Glauber dynamics of the Ising antiferromagnet on the two-leg ladder

Every site of the two-leg ladder (each site has 2 leg bonds and 1 rung bond) has a spin + or −. A configuration's weight has a factor 3/5 per leg bond with equal spins and 2/3 per rung bond with equal spins. At rate 1 each site is redrawn given the rest. Bound the generator's least nonzero decay rate Δ, for all large periodic systems whose length is a multiple of 6 cells.

All bounds and ranges are rounded outwards (lower limits down, upper ones up). The percentage width comes from the printed bounds.

Dobrushin's bound. A one-site difference between two coupled copies heals at rate 1. It spreads to a neighbour no faster than its influence, the total variation by which it changes that neighbour's law. So Δ ≥ 1 − Σ influence. Throughout, outside neighbours are treated as independent, even if shared or adjacent, which only adds cases. A site's law, as one neighbour (the partner) changes, with one row for each value of its odds:
other neighbours | odds +:− without the partner | P(+) if the partner is +, − | influence
leg bond:
leg +, rung + | 2:5 | 6/31, 2/5 | 32/155
leg +, rung − | 9:10 | 27/77, 3/5 | 96/385
leg −, rung + | 10:9 | 2/5, 50/77 | 96/385
leg −, rung − | 5:2 | 3/5, 25/31 | 32/155
rung bond:
leg ++ | 9:25 | 6/31, 27/77 | 375/2387
leg +− | 1:1 | 2/5, 3/5 | 1/5
leg −− | 25:9 | 50/77, 25/31 | 375/2387
Here 1 − (2·96/385 + 1·1/5) gives Δ ≥ 116/385.

Pairs. Minus the generator is a sum H of projectors hₓ = 1 − (conditional average over site x), which commute unless adjacent, so H² ≥ H + Σ{h,h′} over bonds. Also {h,h′} ≥ −c(h + h′), with c the two sites' maximal correlation given the rest. The largest distinct values:
bond | their odds without each other | joint weights | c²
leg | 9:10, 9:10 | [[81,150], [150,100]] | 14400²/(231·250·231·250) = 9216/148225
rung | 1:1, 1:1 | [[2,3], [3,2]] | 5²/(5·5·5·5) = 1/25
So the largest c on each bond equals the largest influence, and this gains nothing on Dobrushin.

The coefficient of h may depend on the other sites, which h leaves alone. An exact check shows {h,h′} + ah + a′h′ ≥ 0 with these a, listed by the site's odds without its partner, for partner +, −:
leg bond: 2:5 → 0.24, 0.2; 9:10 → 0.25, 0.25; 10:9 → 0.25, 0.25; 5:2 → 0.2, 0.24
rung bond: 9:25 → 0.19, 0.15; 25:9 → 0.15, 0.19; 1:1 → 0.21, 0.21
Over its bonds, a site's a add up to 2·0.24 + 0.19 = 0.67 amid leg ++, rung +; 0.2 + 0.25 + 0.21 = 0.66 amid leg +−, rung +; 2·0.25 + 0.15 = 0.65 amid leg ++, rung −; 0.25 + 0.2 + 0.21 = 0.66 amid leg +−, rung −; 2·0.25 + 0.15 = 0.65 amid leg −−, rung +; 2·0.24 + 0.19 = 0.67 amid leg −−, rung −. The largest possible sum is 0.67, so Δ ≥ 0.33.

Clusters. A semidefinite program shares the products in H² among the bonds and the connected sets of k sites, so that each set's Σb{h,h′} + Σah is ≥ 0 for every boundary. Then Δ ≥ 1 − Σa, summed over the sets that contain a site.
k | shapes | boundary cases | Δ ≥ (each a constant) | Δ ≥ (each a depends on the neighbours) | unknowns in the latter | seconds
2 | 2 | 16 | 0.301 | 0.352 | 14 | 0.03
3 | 2 | 60 | 0.334 | 0.3616 | 55 | 0.1
4 | 5 | 173 | 0.356 | 0.3659 | 125 | 2
5 | 6 | 482 | 0.3612 | 0.3677 | 264 | 31
Without the positive products of non-neighbours, k = 5 gives 0.3649.

Upper bound. Δ ≤ ⟨H²⟩/⟨H⟩ for any test function. Take Σεₓuₓ, with u = 1, −1 on +, − and ε alternating in sign. With dₓ = hₓuₓ, the ratio is 1 + 2Σ_bonds Re(ε*ε′)⟨dd′⟩/Σ_sites |ε|²⟨d²⟩. Each average lies between its extremes over all boundary conditions of a surrounding patch:
patch | ⟨d²⟩ | ⟨dd′⟩ leg | ⟨dd′⟩ rung | Δ ≤
6 sites (0.02 s) | 0.827 to 0.853 | 0.185 to 0.197 | 0.145 to 0.153 | 0.397
10 sites (0.03 s) | 0.84 to 0.843 | 0.1895 to 0.1905 | 0.1489 to 0.1497 | 0.3738
14 sites (0.05 s) | 0.8417 to 0.842 | 0.19 to 0.19008 | 0.14927 to 0.14934 | 0.3715
20 sites (1 s) | 0.841827 to 0.841836 | 0.190046 to 0.190048 | 0.149307 to 0.14931 | 0.3712
Per cell, the last is 1 + (−4·0.190046 − 2·0.149307)/(2·0.841836). So 0.3677 ≤ Δ ≤ 0.3712, a width of 0.94% of the upper bound.